Barta's bound for the XXZ model on a 9-site fragment of the body-centred cubic lattice

For 9 spins 1/2, H = Σ (SᵢˣSⱼˣ + SᵢʸSⱼʸ + 2 SᵢᶻSⱼᶻ) over 14 bonds: 1–5, 1–6, 2–5, 2–7, 3–5, 3–6, 3–7, 3–8, 4–6, 4–8, 5–9, 6–9, 7–9, 8–9. Bound the lowest energy E with total Sᶻ = 1/2, and the step from E to the lowest energy with Sᶻ = 3/2.

Bounds are rounded outwards (lower ones down, upper ones up) unless marked “about”, and the stars' minima are rounded down. Errors and the step's range come from the printed bounds.

Rotating the sublattice {5,6,7,8} by π about z (Marshall) makes every exchange element −1/2, so E ≥ min Hψ/ψ for any ψ > 0 on the 126 configurations with 4 spins down. If a counts antiparallel bonds, ψ = 1 has Hψ/ψ = 7 − 1.5a. As a is at most 14 and averages 14×2×4×5/(9×8) = 70/9, −14 ≤ E ≤ −4.666.

Take ψ = tᵃ with t = 1.45. Exchanging an antiparallel bond's spins adds −½t^(the change in a) to the diagonal energy. The worst configuration at each a:
a | configurations | down spins of the worst | Hψ/ψ
14 | 1 | {5,6,7,8} | −7 − ½(2t⁻³ + 4t⁻⁴ + 4t⁻⁵ + 4t⁻⁶) ≥ −8.308
12 | 3 | {2,3,4,9} | −5 − ½(2t⁻² + 2t⁻³ + 4t⁻⁴ + 4t⁻⁵) ≥ −6.569
11 | 2 | {4,5,6,7} | −4 − ½(t³ + 3t⁻² + 3t⁻³ + 4t⁻⁴) ≥ −7.183
10 | 8 | {1,5,7,8} | −3 − ½(t⁴ + t⁻¹ + 3t⁻² + 5t⁻³) ≥ −7.089
9 | 22 | {3,5,6,7} | −2 − ½(t⁵ + 1 + 2t⁻¹ + 5t⁻²) ≥ −7.584
8 | 28 | {3,5,7,8} | −1 − ½(t⁶ + t + 1 + 3t⁻¹ + 2t⁻²) ≥ −8.383
7 | 40 | {3,4,6,7} | −½(t⁴ + 2t² + 4t) ≥ −7.213
6 | 16 | {1,2,4,5} | 1 − ½(2t⁴ + t³ + t² + t + 1) ≥ −7.222
5 | 6 | {2,3,5,7} | 2 − ½(t⁴ + 2t³ + 2t²) ≥ −5.362
So E ≥ −8.383. Raising t worsens the row a = 8, and lowering it a = 14. Numerically, those values of a hold 3.4% and 80% of the true state's weight.

For comparison, a star of d bonds with Sᶻ = m has its lowest level at −Δ/4 − ½√((d+1)²/4 + (Δ² − 1)m²) if |m| ≤ (d − 1)/2, where Δ = 2 is the zz coupling. Its polarized states, at Δd/4, lie higher. H is the sum of the stars of 3 and 4 bonds around {5,6,7,8}, with the minima −0.5 − ½√(2² + 3×1²) and −0.5 − ½√(2.5² + 3×1.5²), so E ≥ −2×1.823 − 2×2.303 = −8.252.

The eigenvector certifies −7.81630 ≤ E ≤ −7.81629. Barta's and Rayleigh's bounds, each optimized, with parameters counted after symmetry and errors relative to that upper end:
  tᵃ (1 parameter): −8.321 (6.5%) and −7.282 (6.8%)
  a factor per bond and site (9 parameters): −7.897 (1.0%) and −7.771 (0.58%)
  + pairs at distance 2 (16 parameters): −7.864 (0.61%) and −7.795 (0.27%)
  + all pairs (16 parameters): −7.864 (0.61%) and −7.795 (0.27%)
Rayleigh's best t is about 1.746, and at its unrounded value Barta's bound is about −17.7.

With 3 spins down, such functions give [−5.412, −5.221]. So by them alone the step lies between −5.412 + 7.795 = 2.383 and −5.221 + 7.864 = 2.643. That sector's eigenvector certifies [−5.23757, −5.23756], and the two eigenvectors narrow the difference to [2.57872, 2.57874].